Gap of a valence-bond solid of spin 3

An infinite chain repeats the sites A, B, of spins 3, 3. H = Σhᵢ has 2P(5) + P(6) on AB and P(3) + 3P(4) + 3P(5) + P(6) on BA, where P(J) projects two neighbours on total spin J. Bound the bulk gap Δ.

All bounds are rounded outwards (lower ones down, upper ones up). The percentage width comes from the printed bounds, as does the percentage after “at least”, which is rounded down.

The ground state Ω has n = 2, 4 spin-½ singlets on AB, BA, which caps J at 4, 2, and is unique by the AKLT argument. With x = Sᵢ·Sᵢ₊₁:
AB: J = 0, 1, 2, 3, 4, 5, 6 has x = −12, −11, −9, −6, −2, 3, 9, so h = −(x + 12)(x + 11)(x + 9)(x + 6)(x + 2)(7x − 65)/2494800
BA: J = 0, 1, 2, 3, 4, 5, 6 has x = −12, −11, −9, −6, −2, 3, 9, so h = −(x + 12)(x + 11)(x + 9)(4x³ − 101x² + 964x − 3576)/1247400

Upper bounds. The single mode ΣuᵢSᵢᶻΩ is orthogonal to Ω. Sᵢᶻ raises a bond's total spin J by at most 1, so the bond costs K|uᵢ − uᵢ₊₁|², with K the product of the top J's probability, the mean squared matrix element and the first penalty. Correlations are ⟨SᵢᶻSⱼᶻ⟩ = (Sᵢ+1)(Sⱼ+1)/3 times −n/(n+2) for each bond between.
bond | J: probability | squared element | K | −n/(n+2)
AB | 0: 3/35, 1: 8/35, 2: 72/245, 3: 9/35, 4: 33/245 | 4 → 5: 10/9 | 44/147 | −1/2
BA | 0: 5/21, 1: 10/21, 2: 2/7 | 2 → 3: 2 | 4/7 | −2/3
For uᵢ = (−1)ⁱ a cell has energy 512/147 and squared norm 112/3, so Δ ≤ 32/343. Optimizing a plane wave that alters Ω's matrix-product tensors on 1, 2 sites (22, 160 parameters, 0.1 s) gives Δ ≤ 0.09322, 0.0611 at a phase per cell of 0. On 1 site, waves with Sᶻ = 0, 1, 2 give 0.09322, 0.09322, 0.263.

On three sites the penalized spins of the two bonds overlap by 6j symbols. The lowest sectors of h₁ + h₂ with several states in which both bonds can be penalized:
sites | total spin | bond spins | overlaps | least nonzero level
ABA | 2 | 5 × 3,4,5 | [[√77/21,1/7,1/42]] | (E − 3)(882E³ − 5292E² + 9283E − 4257) = 0, E = 0.7159
ABA | 3 | 5,6 × 3,4,5,6 | [[√77/14,17√11/154,3/28,√143/924], [√91/42,3√13/154,√143/924,1/924]] | 0.3217
ABA | 4 | 5,6 × 3,4,5,6 | [[√455/42,13√429/462,23/84,√55/132], [√1001/66,√195/66,√55/132,1/132]] | 0.07098
ABA | 5 | 5,6 × 3,4,5,6 | [[0,2√11/11,1/2,√110/66], [√2002/66,3√10/22,√110/66,1/33]] | 0.6377
ABA | 6 | 5,6 × 3,4,5,6 | [[−√14/6,1/√22,2/3,2√33/33], [√462/33,3√6/11,2√33/33,1/11]] | 1089E⁴ − 11979E³ + 45635E² − 70123E + 36078 = 0, E = 1.076
ABA | 7 | 5,6 × 4,5,6 | [[−2√11/11,1/2,√187/22], [2√17/11,√187/22,5/22]] | 242E³ − 2420E² + 7417E − 6461 = 0, E = 1.480
BAB has the same least levels as ABA.
Over all sectors, listed or not, the nonzero levels are at least 0.0709 on ABA and BAB. As H² ≥ Σ(hᵢ + hᵢ₊₁)² − Σhᵢ², and h² is at most its largest weight times h, H² ≥ γH holds with γ, set by BA, equal to 0.0709 + 0.0709 − 3, which is not positive.

Lower bounds. Let εₘ be the least nonzero level of m consecutive terms with open ends. Terms more than 1 apart commute, so their products are ≥ 0, and ‖h‖ ≤ 3. Squaring the block and adding its translates, as Knabe did, then gives Δ ≥ (mεₘ − 3)/(m − 1), which no length below makes positive. More flexibly, a semidefinite program makes Σᵢⱼhᵢhⱼ/(m − |i − j|) − γΣhᵢ/m + Y⊗1 − 1⊗Y ≥ 0 on the block, where Y acts on the excited states of m − 1 terms, within each total spin. Over all translates Y cancels and only distant products are missing, so H² ≥ γH and Δ ≥ γ.
m | largest matrix | εₘ ≥ | its total spin and sites | unknowns in Y | γ | seconds
2 | 7 | 0.0709 | 4, ABA | 6 | fails (≈ −1.5) | 0.08
3 | 33 | 0.0624 | 1, BABA | 182 | fails (≈ −0.16) | 0.6
4 | 189 | 0.0652 | 4, ABABA | 5784 | 0.0345 | 54

What mattered at m = 4. Each version of that inequality is limited by a worst block state (uncertified), whose products at distance 0, 1, … add up to about the best γ, in units of its energy. With Y = 0 it has 16, 34, 34, 16% of its energy on successive terms (averaged over degenerate states), whereas Y forces equal shares, on average over where the block starts.
version | % of its energy in the leading parts of h | products by distance | γ
Y = 0 | BA(3): 44, AB(5): 36, BA(4): 10, AB(6): 9, the rest: 1 | 1.587, −2.177, 0.275, 0.010 | none
no products beyond distance 1 | AB(5): 36, BA(3): 33, BA(4): 15, AB(6): 14, the rest: 2 | 1.709, −2.239 | none
full | BA(3): 49, AB(5): 33, AB(6): 10, BA(4): 7, the rest: 1 | 1.4800, −1.7286, 0.2747, 0.0085 | 0.0345

So 0.0345 ≤ Δ ≤ 0.0611, a width of 44% of the upper bound. The bound from the best explicit u above is too high by at least 52%.